LiH₂⁴⁺ as an isosceles triangle with an apex of 75°: a lower bound from the local energy, built term by term

An electron moves around these fixed nuclei, with positions (x, y, z) in bohr:
  1: charge 3 at (−0.08, 0, 0)
  2: charge 1 at (1.03, 0.85, 0)
  3: charge 1 at (1.03, −0.85, 0)
E is the ground-state energy. In atomic units, without the constant repulsion between the nuclei, H = −∇²/2 + V, where V is the sum over the nuclei of −(charge)/(distance from the nucleus). Write Δ for ∇².
A variational calculation with many Gaussians gives E ≈ −5.950 (computed). The task is to prove a lower bound without a basis set.

Terms that are alike share a coefficient, and are written as sums:
  Σ is over all the nuclei
  Σ_A is over nucleus 1
  Σ_B is over nuclei 2 and 3
  Σ_K is over the pairs (1, 2) and (1, 3), 1.4 apart
  Σ_L is over the pair (2, 3), 1.7 apart
  Σ_T is over the triple (1, 2, 3)
Inside a sum, a, b and d are the electron's distances from the first, second and third nucleus. So |∇a| = 1 and Δa = 2/a, and c = ∇a·∇b is the cosine of the angle between the directions to the two nuclei. Also r² = x² + y² + z².

The local energy of φ = exp(−S) is
  W = Hφ/φ = V + ΔS/2 − |∇S|²/2.
For any state ψ, integration by parts gives ⟨ψ|H − W|ψ⟩ = ∫|∇ψ − ψ∇φ/φ|²/2 ≥ 0, so E ≥ inf W (Barta's inequality). Here S must be finite inside the region. It may have cusps, but no kink across a surface, which would add a delta function to W. W is concave in the coefficients of S, so optimizing them is a convex problem with one constraint for each configuration, and only a few constraints are active. Adding a multiple of f to S changes W at the rate Δf/2 − ∇S·∇f. It can raise the best bound by at most its coefficient times the sum of these rates, weighted by the active constraints' Lagrange multipliers. Limits are for ε → 0⁺. Where W diverges, the constraint is that its leading coefficient is not negative, and the rates are those of that coefficient. The rates use the printed coefficients. Multipliers and optimized values are only computed. The multipliers add up to 1, apart from those where W diverges, and negligible ones are left out. “Proved” means that W ≥ the bound was verified for all configurations by interval arithmetic on boxes, with 1/r as a coordinate far away, and with each pole bounded through its coefficient. Proved bounds are rounded down, and the gaps and their percentages come from the bounds and E as printed.

Start with S = α Σ_A(a) + β Σ_B(a), a product of orbitals on all the nuclei. W's poles at the nuclei must not be negative, so α ≥ 3 and β ≥ 1. But far away all the ∇a are parallel, so |∇S|² tends to at least 25, and the best bound is only −25/2. S needs each cusp only near its own nucleus.

Each new term comes from a scan of simple ones, with additive constants sized from the variational calculation. Every candidate in turn is added, with all the coefficients roughly optimized, and one is picked by how close its bound comes to the computed E, with a penalty for a long formula. The other candidates shown are sampled afterwards, favouring those that gain, but leaving out any that beat it or nearly tie. Pairs of the candidates shown are tried too, though some may be skipped. A pair is kept only if it looks clearly better than those tried that include the term picked and have no tiny coefficient. The search also tries dropping a term that it added earlier. These tries are reported only when they are adopted.

Round 1. About 170 candidates are tried for a term γf, including these:
  f = Σ_K(1/(a + b)), Δf = Σ_K(−2/(a(a + b)²) − 2/(b(a + b)²) + 4(1 + c)/(a + b)³).
  f = ln(Σ(exp(−3a))), for which, with m for the sum, ∇m = Σ((−3 exp(−3a))∇a), Δm = Σ((9 − 6/a) exp(−3a)) and Δf = Δm/m − |∇m|²/m².
  f = Σ_K(1/(a² + b²)), Δf = Σ_K(−12/(a² + b²)² + 8a²/(a² + b²)³ + 8b²/(a² + b²)³ + 16abc/(a² + b²)³).
  f = ln(Σ(exp(−6a))), for which, with m for the sum, ∇m = Σ((−6 exp(−6a))∇a), Δm = Σ((36 − 12/a) exp(−6a)) and Δf = Δm/m − |∇m|²/m².
  f = ln(5 Σ_A(exp(−1.5a)) + Σ_B(exp(−1.5a))).
With all the coefficients optimized again:
  f | best γ | bound
  Σ_K(1/(a + b)) | −0.17 | −11.02
  ln(Σ(exp(−3a))) | −0.31 | −6.15
  Σ_K(1/(a² + b²)) | no gain (meaning under about 1% of what is left to gain)
  ln(Σ(exp(−6a))) | −0.13 | −7.04
  ln(5 Σ_A(exp(−1.5a)) + Σ_B(exp(−1.5a))) | −1.1 | −6.04
Keep ln(5 Σ_A(exp(−1.5a)) + Σ_B(exp(−1.5a))), so that S = α Σ_A(a) + β Σ_B(a) + γ ln(5 Σ_A(exp(−1.5a)) + Σ_B(exp(−1.5a))).
With γ = −1.1, β = 0.03 and α = 1.45, E ≥ −6.038 is proved, which leaves a gap of 0.088 to the computed E.
At the optimum, the active constraints are:
  (1) (0.19, 0, 0.42), 0.50 from nucleus 1: multiplier 0.683
  (2) (−0.27, 0, 0), 0.19 from nucleus 1: multiplier 0.31
  (3) (1.11, 0.9, 0), 0.094 from nucleus 2: multiplier 0.007

Round 2. About 160 candidates are tried for a term δf, including these:
  f = Σ_K(ln(a + b)), Δf = Σ_K(2/(a(a + b)) + 2/(b(a + b)) − 2(1 + c)/(a + b)²).
  f = Σ_L(ln(a + b)), Δf = Σ_L(2/(a(a + b)) + 2/(b(a + b)) − 2(1 + c)/(a + b)²).
  f = Σ_T(abd/(a + b + d)²).
One more from the sample is left out, because its weighted sum of rates is unreliable.
With all the coefficients optimized again:
  f | rates at (1), (2), (3) | weighted sum | best δ | bound
  Σ_K(ln(a + b)) | −0.60, −1.0, 1.0 | −0.71 | −0.072 | −5.988
  Σ_L(ln(a + b)) | 0.529, −1.42, 2.83 | −0.059 | −0.046 | −6.035
  Σ_T(abd/(a + b + d)²) | −0.21, 0.31, 1.5 | −0.037 | −0.21 | −6.032
Keep Σ_K(ln(a + b)), so that S = α Σ_A(a) + β Σ_B(a) + γ ln(5 Σ_A(exp(−1.5a)) + Σ_B(exp(−1.5a))) + δ Σ_K(ln(a + b)).
With δ = −0.07, γ = −1.12, β = 0.074 and α = 1.499, E ≥ −5.989 is proved, which leaves a gap of 0.039.
At the optimum, the active constraints are:
  (1) (0.11, 0, 0.57), 0.60 from nucleus 1: multiplier 0.964
  (2) (1.32, 1.05, 0), 0.35 from nucleus 2: multiplier 0.03
  (3) (0.28, 0, 0), 0.36 from nucleus 1: multiplier 0.006
  (4) (ε − 0.08, 0, 0), on nucleus 1: εW → α − 1.43γ + 1.43δ − 3 (to three digits), multiplier 1.3

Round 3. About 160 candidates are tried for a term ηf, including these:
  f = ln(Σ(exp(−3a))).
  f = x²y²/(0.2 + r²)², Δf = 2x²/(0.2 + r²)² + 2y²/(0.2 + r²)² − 44x²y²/(0.2 + r²)³ + 24r²x²y²/(0.2 + r²)⁴.
  f = Σ_L(ab/(a + b)), Δf = Σ_L(2a/(b(a + b)) + 2b/(a(a + b)) + 2c/(a + b) − 2a(2 + c)/(a + b)² − 2b(2 + c)/(a + b)² + 4ab(1 + c)/(a + b)³).
  f = ln(Σ(exp(−6a))).
  f = ln(Σ(exp(−2.5a))), for which, with m for the sum, ∇m = Σ((−2.5 exp(−2.5a))∇a), Δm = Σ((6.25 − 5/a) exp(−2.5a)) and Δf = Δm/m − |∇m|²/m².
  f = Σ_A(√(0.05 + a²)), Δf = Σ_A(3/√(0.05 + a²) − a²/((0.05 + a²)√(0.05 + a²))).
With all the coefficients optimized again:
  f | rates at (1), (2), (3), (4) | weighted sum | best η | bound
  ln(Σ(exp(−3a))) | 4.3, 1.2, 0.69, −2.9 | 0.42 | 0.082 | −5.974
  x²y²/(0.2 + r²)² | 0.042, −0.53, 1.0, 0 | 0.031 | no gain
  Σ_L(ab/(a + b)) | −0.12, −0.53, 1.1, 0 | −0.12 | −0.035 | −5.985
  ln(Σ(exp(−6a))) | 8.22, 2.02, 0.577, −6.00 | 0.19 | no gain
  ln(Σ(exp(−2.5a))) | 3.5, 1.1, 0.31, −2.4 | 0.29 | 0.11 | −5.966
  Σ_A(√(0.05 + a²)) | −1.1, −2.6, 0.36, 0 | −1.1 | −0.0022 | −5.986
Keep ln(Σ(exp(−2.5a))), so that S = α Σ_A(a) + β Σ_B(a) + γ ln(5 Σ_A(exp(−1.5a)) + Σ_B(exp(−1.5a))) + δ Σ_K(ln(a + b)) + η ln(Σ(exp(−2.5a))).
With η = 0.11, δ = −0.07, γ = −1.47, β = 0.065 and α = 1.258, E ≥ −5.967 is proved, which leaves a gap of 0.017.
At the optimum, the active constraints are:
  (1) (0.03, 0, 0.56), 0.57 from nucleus 1: multiplier 0.8
  (2) (0.51, 0.37, 0), 0.70 from nucleus 1: multiplier 0.13
  (3) (−0.43, 0, 0), 0.35 from nucleus 1: multiplier 0.07
  (4) (ε − 0.08, 0, 0), on nucleus 1: εW → α − 1.43γ + 1.43δ − 2.36η − 3 (to three digits), multiplier 1.2

Round 4. About 150 candidates are tried for a term ζf, including these:
  f = Σ_K((a − b)²), Δf = Σ_K(12 − 4a/b − 4b/a − 4c).
  f = ln(10 Σ_A(exp(−6a)) + Σ_B(exp(−6a))).
  f = x/(0.2 + r²)², Δf = 24r²x/(0.2 + r²)⁴ − 20x/(0.2 + r²)³.
  f = Σ_L(ln(a² + b²)), Δf = Σ_L(12/(a² + b²) − 4a²/(a² + b²)² − 4b²/(a² + b²)² − 8abc/(a² + b²)²).
  f = Σ_L((a − b)²), Δf = Σ_L(12 − 4a/b − 4b/a − 4c).
The rates are left out, because not all their weighted sums are reliable.
With all the coefficients optimized again:
  f | best ζ | bound
  Σ_K((a − b)²) | −0.0020 | −5.9649
  ln(10 Σ_A(exp(−6a)) + Σ_B(exp(−6a))) | 0.0085 | −5.9633
  x/(0.2 + r²)² | no gain
  Σ_L(ln(a² + b²)) | no gain
  Σ_L((a − b)²) | 0.0027 | −5.9642
Keep ln(10 Σ_A(exp(−6a)) + Σ_B(exp(−6a))), so that S = α Σ_A(a) + β Σ_B(a) + γ ln(5 Σ_A(exp(−1.5a)) + Σ_B(exp(−1.5a))) + δ Σ_K(ln(a + b)) + η ln(Σ(exp(−2.5a))) + ζ ln(10 Σ_A(exp(−6a)) + Σ_B(exp(−6a))).
With ζ = 0.0084, η = 0.126, δ = −0.07, γ = −1.521, β = 0.064 and α = 1.273, E ≥ −5.9637 is proved, which leaves a gap of 0.014.

So far, S = 1.273 Σ_A(a) + 0.064 Σ_B(a) − 1.521 ln(5 Σ_A(exp(−1.5a)) + Σ_B(exp(−1.5a))) − 0.07 Σ_K(ln(a + b)) + 0.126 ln(Σ(exp(−2.5a))) + 0.0084 ln(10 Σ_A(exp(−6a)) + Σ_B(exp(−6a)))
gives E ≥ −5.9637. The gap is 0.23% of the binding energy, −E.

The search went further. Those steps are left out, as each gained little or was not proved, but they did lead to a better bound. The best one proved is E ≥ −5.961, which leaves a gap of 0.011, and comes from
  S = 1.2684 Σ_A(a) + 0.0645 Σ_B(a) − 1.526 ln(5 Σ_A(exp(−1.5a)) + Σ_B(exp(−1.5a))) − 0.075 Σ_K(ln(a + b)) + 0.12 ln(Σ(exp(−2.5a))) + 0.01 ln(10 Σ_A(exp(−6a)) + Σ_B(exp(−6a))) + 0.0026 Σ_L((a − b)²) − 0.001x/√(0.05 + r²).